Bounds from closed walks for the attractive Hubbard model on the tetragonal lattice at n = 1

Spin-½ electrons move on an infinite three-dimensional lattice. The bond vectors, in the lattice basis, are of two types:
  α (in the layers): (1,0,0), (0,1,0), with t = 1
  β (between layers): (0,0,1), with t = 0.7
Each site has six bonds.

  H = −Σ_bonds t T_ij + Σ_sites U d_i,

with T_ij = Σ_σ (c†_iσ c_jσ + h.c.), n_i = n_i↑ + n_i↓ and d_i = n_i↑ n_i↓. Here U = −3. There is n = 1 electron per site, and e is the ground-state energy per site. What do closed walks prove about e and ⟨d⟩?

Bounds are rounded outwards (lower ones down, upper ones up). Gaps come from the printed bounds.

The Langer–Mattis bound. The lattice is bipartite, so averaging over particle–hole conjugation makes every ⟨n_iσ⟩ = ½. Then b_iσ = (2n_i,−σ − 1)c_iσ has {b, b†} = 1 and ⟨{c, b†}⟩ = 0, so c and b obey Pauli's principle as two orbitals would. Since d = (c†b + b†c)/4 + n_σ/2, H is quadratic in them apart from U/4 per site, and a level ε of the hopping matrix gives the block [[ε, −0.375], [−0.375, 0]] for each spin. Filling the negative levels gives
  e ≥ −0.75 − avg √(ε² + 0.5625),
where avg is the mean over that matrix's spectrum. The Fermi sea in a staggered potential ±Δ, averaged over its sign, has ⟨d_i⟩ = ¼ + m_i², m_i being its staggered shift of ⟨n_i↑⟩. With |U|m² ≥ 2Δm − Δ²/|U|,
  e ≤ −0.75 + Δ²/3 − avg √(ε² + Δ²).

The band is ε = −2 cos k₁ − 2 cos k₂ − 1.4 cos k₃. Let w count the walks of j steps to each site, weighted by the product of their t. Then Σw², averaged over the start, is M_2j = avg ε^2j.
  From the origin, by j:
    1: 1 on (−1,0,0), (0,−1,0), (0,1,0), (1,0,0); 0.7 on (0,0,−1), (0,0,1). Σw² = 4.98.
    2: 4.98 on (0,0,0); 2 on (−1,−1,0), (−1,1,0), (1,−1,0), (1,1,0); 1.4 on (−1,0,−1), (−1,0,1), (0,−1,−1), (0,−1,1), (0,1,−1), (0,1,1), (1,0,−1), (1,0,1); 1 on (−2,0,0), (0,−2,0), (0,2,0), (2,0,0); 0.49 on (0,0,−2), (0,0,2). Σw² = 60.9606.
    3: 11.94 on 4 sites; 9.429 on (0,0,−1), (0,0,1); 4.2 on 8 sites; 3 on 8 sites; 2.1 on 8 sites; 1.47 on 8 sites; 1 on 4 sites; 0.343 on (0,0,−3), (0,0,3). Σw² ≈ 1018.0.
    4: 60.9606 on (0,0,0); 35.76 on 4 sites; 29.316 on 8 sites; 21.88 on 4 sites; 12.7204 on (0,0,−2), (0,0,2); 8.4 on 16 sites; 6 on 4 sites; 5.88 on 8 sites; 4 on 8 sites; 2.94 on 8 sites; 2.8 on 8 sites; 1.372 on 8 sites; 1 on 4 sites; 0.2401 on (0,0,−4), (0,0,4). Σw² ≈ 19774.
Carried on to j = 6, this gives M_2 = 4.98, M_4 = 60.9606, M_6 ≈ 1018.0, M_8 ≈ 19774, M_10 ≈ 419130 and M_12 ≈ 9398900. Numbers marked ≈ are rounded from exact fractions, which the later steps use.

In x = ε², the square root has negative even derivatives and positive odd ones. So Gauss's quadrature overestimates its mean, and Radau's, with an extra node at x = 0, underestimates it.
  One Gauss node, at M_2: e ≥ −0.75 − √(4.98 + 0.5625) ≥ −3.1043.
  One Radau node, at M_4/M_2 ≈ 12.241 with weight M_2²/M_4 ≈ 0.40683, and Δ = 1.1: −0.75 + 121/300 − (0.59317) × 1.1 − (0.40683)√(12.241 + 1.21) gives e ≤ −2.4912.
More nodes are zeros of the orthogonal polynomials P_(j+1) = εP_j − a_j P_(j−1), with a_j = 4.98, 60267/8300, ≈7.5156, ≈7.1511, ≈7.3418, ≈7.2508. An equation with ≈ has rounded coefficients, and the nodes solve the exact one. Each sum is of weight × square root, and its bound is certified from unrounded values.
  Gauss, to M_6: x² − 19.757x + 37.428 ≈ 0 at 2.12244 and 17.63423; 0.81578 × 1.63858 + 0.18422 × 4.26576 ≈ 2.12256, so e ≥ −2.8726.
  Radau, to M_8, Δ = 0.9: x² − 26.908x + 124.96 ≈ 0 at 5.96775 and 20.94002; 0.41551 × 0.90000 + 0.48484 × 2.60341 + 0.09965 × 4.66369 ≈ 2.10093, so e ≤ −2.5809.
  Gauss, to M_10: x³ − 34.25x² + 270.01x − 274.79 ≈ 0 at 1.19148, 10.00349 and 23.05461; 0.65898 × 1.32438 + 0.28099 × 3.25054 + 0.06003 × 4.85974 ≈ 2.07784, so e ≥ −2.8279.
  Radau, to M_12, Δ = 0.83: x³ − 41.5x² + 465.12x − 1180.9 ≈ 0 at 3.588559, 13.455213 and 24.456638; 0.318826 × 0.830000 + 0.467770 × 2.068202 + 0.174319 × 3.760866 + 0.039085 × 5.014533 ≈ 2.083652, so e ≤ −2.6040.
Walks of 16 steps give −2.8142 ≤ e ≤ −2.6121, and of 24 steps give −2.8071 ≤ e ≤ −2.6167, and of 32 steps give −2.8058 ≤ e ≤ −2.6176, in <0.1 s. By Radau's rule the lower formula is at most −2.8051.

Anderson's bound instead spreads one cell of H − μN over equivalent terms of an operator h on the sites 011 101 110 111 121 211, numbered from 1, and takes its lowest level over all particle numbers. Sites are named by position, so 100 is the site at (1,0,0). The best weights, at μ = −1.5, round to
  h = −2(T_14 + T_24 + T_45 + T_46)/4 − 0.7 T_34 − 3 d_4 + 1.5 n_4.
With 0, 1, 2, … electrons the lowest levels are about 0.00, −0.68, −1.804, −1.804, −1.804, −1.804, −1.804, −1.804, −1.804, −1.804, −1.804, −0.68, 0.00. The proved minimum gives e ≥ −1.8040 − 1.5 = −3.3040.
Below, U varies, and the best bounds' gap is relative to U/2 minus the upper bound.
U | Langer–Mattis | cluster | upper bound | gap
−0.75 | −2.0433 | −2.6361 | −1.9967 | 2.9%
−1.5 | −2.2771 | −2.8450 | −2.1927 | 5.9%
−3 | −2.8058 | −3.3040 | −2.6176 | 17%
−6 | −4.0036 | −4.3653 | −3.7146 | 40%
−12 | −6.6684 | −6.8439 | −6.3963 | 69%
The cluster is better in no row. At large |U| the two formulas tend to U/2 − 9.96/|U| and U/2 − 4.98/|U|.

Thus, at U = −3, −2.8058 ≤ e ≤ −2.6176. The lower bound comes from walks of 32 steps, by a separate certificate that is not shown. Since e is concave in U with slope ⟨d⟩, the chord to U = 0 gives ⟨d⟩ ≥ (−1.8391 + 2.6176)/3 ≥ 0.259, and that to U = −12 gives ⟨d⟩ ≤ (−2.6176 + 6.6684)/9 ≤ 0.451. The bound −1.8391 at U = 0 is from the same Gauss rule. Uncertified, the lower formula's slope is 0.373.